Lower bounds from smaller clusters, for charges (−2, −1, +5, −2) of masses (10, 3, 2, 1)

Four point charges move in continuous three-dimensional space, with H = Σ pᵢ²/2mᵢ + Σᵢ<ⱼ qᵢqⱼ/rᵢⱼ and ħ = 1. Particles 1 to 4 have charges −2, −1, +5, −2 and masses 10, 3, 2, 1. E is the bottom of the spectrum, at zero total momentum. Labels such as 13 name groups of particles. Bound E by splitting H.

Bounds are rounded outwards (lower ones down, upper ones up). Gaps, and percentages of them, come from the printed numbers.

If H is split into pieces, E is at least the sum of their ground energies. An attraction −g/r with kinetic energy νk²/2, where the momentum k is conjugate to the separation, has the ground energy −g²/(2ν). An isolated pair has ν = 1/mᵢ + 1/mⱼ:
attracting pairs | g | ν | energy alone
13 | 10 | 0.6 | −250/3
23 | 5 | 5/6 | −15
34 | 10 | 1.5 | −100/3

Drop the repulsions (12, 14, 24) and divide each particle's kinetic energy equally among its attractions. Rounded down, the pairs get ν₁₃ = 4/15; ν₂₃ = 0.5; ν₃₄ = 7/6, so E ≥ −½[100/(4/15) + 25/0.5 + 100/(7/6)] ≥ −255.36. Better, particle 3 gives all to 13. Then ν₁₃ = 0.6; ν₂₃ = 1/3; ν₃₄ = 1, and E ≥ −½[100/0.6 + 25/(1/3) + 100/1] ≥ −170.84.

At zero total momentum p₁ can be eliminated, and any combination Σcₙpₙ with cⱼ − cᵢ = 1 (and c₁ = 0) is conjugate to the separation of i and j. A semidefinite program picks
k₁₃ = 0.324p₂ + p₃ + 0.408p₄, ν₁₃ = 0.565
k₂₃ = −0.822p₂ + 0.178p₃ − 0.005p₄, ν₂₃ = 0.551
k₃₄ = 0.02p₂ − 0.115p₃ + 0.885p₄, ν₃₄ = 1.282
To three decimals, Σνk² is 0.432p₂² + 0.599p₃² + 1.098p₄² + 0.199p₂·p₃ + 0.199p₂·p₄ + 0.199p₃·p₄, and twice the kinetic energy is 0.433p₂² + 0.6p₃² + 1.1p₄² + 0.2p₂·p₃ + 0.2p₂·p₄ + 0.2p₃·p₄. Unrounded, the latter minus the former is positive semidefinite. So E ≥ −½[100/0.565 + 25/0.551 + 100/1.282] ≥ −150.19.

A triple can also keep part of a repulsion. Each takes a positive part of the kinetic form, which fixes its three ν (rounded here, with their shares of the isolated values; the rest of each is spent in triples that lack that pair). Its energy is at least inf (hφ)/φ for its Hamiltonian h and any φ > 0 (Barta). Here log φ is a polynomial of 255 terms in compactified distances, and Bernstein expansions verify the infimum. With optimized shares:
123: potential −4.4/r₁₃ − 2.75/r₂₃ + 2/r₁₂, with ν₁₃ = 0.2640 (44%), ν₂₃ = 0.3515 (42%), ν₁₂ = 0.1158 (27%). Its pair 13 alone would have −36.67, and the triple is above −38.896.
134: potential −5.6/r₁₃ − 6.9/r₃₄ + 4/r₁₄, with ν₁₃ = 0.3328 (55%), ν₃₄ = 0.9125 (61%), ν₁₄ = 0.5922 (54%). Its pair 13 alone would have −47.12, and the triple is above −54.191.
234: potential −2.25/r₂₃ − 3.1/r₃₄ + 2/r₂₄, with ν₂₃ = 0.3340 (40%), ν₃₄ = 0.5111 (34%), ν₂₄ = 0.5441 (41%). Its pair 34 alone would have −9.401, and the triple is above −10.426.
So E ≥ −38.896 − 54.191 − 10.426 ≥ −103.52.

From above, 200 correlated Gaussians give E ≤ −102.23, in ball arithmetic. Relative to that energy:
pieces | E ≥ | gap | seconds
pairs, equal shares | −255.36 | 150% | –
pairs, tuned shares | −170.84 | 67% | –
pairs, mixed momenta | −150.19 | 47% | 0.04
triples | −103.52 | 1.3% | 88
Thus −103.52 ≤ E ≤ −102.23, from the row for triples. Triples close 97% of the gap that pairs leave.

The rest is uncertified. The triples' own trial energies add up to −103.23, so up to about 22% of their gap comes from bounding them, and the rest from the splitting. With the repulsions dropped, the best triples would give about −148. In the Gaussian state the repulsion is 9.26 (12), 17.3 (14) and 5.56 (24), or 67% of the pairs' gap of 47.96. Each triple's mean in that state exceeds its bound. The last column is the loss, relative to |E|, of the best splitting without that triple and its copies.
triple | mean | excess, over all copies | loss without it
123 | −38.473 | 0.423 | 13%
134 | −53.758 | 0.433 | 23%
234 | −10.006 | 0.420 | 5.9%

The relaxations' optimal ⟨1/r⟩, beside the Gaussian state's:
pairs | coupling | pairs' optimum | triples' optimum | Gaussians
12 | +2 | dropped | 4.7 | 4.63
13 | −10 | 17.7 | 17 | 16.7
14 | +4 | dropped | 4.4 | 4.33
23 | −5 | 9.07 | 5.0 | 4.75
24 | +2 | dropped | 2.6 | 2.78
34 | −10 | 7.80 | 4.8 | 4.61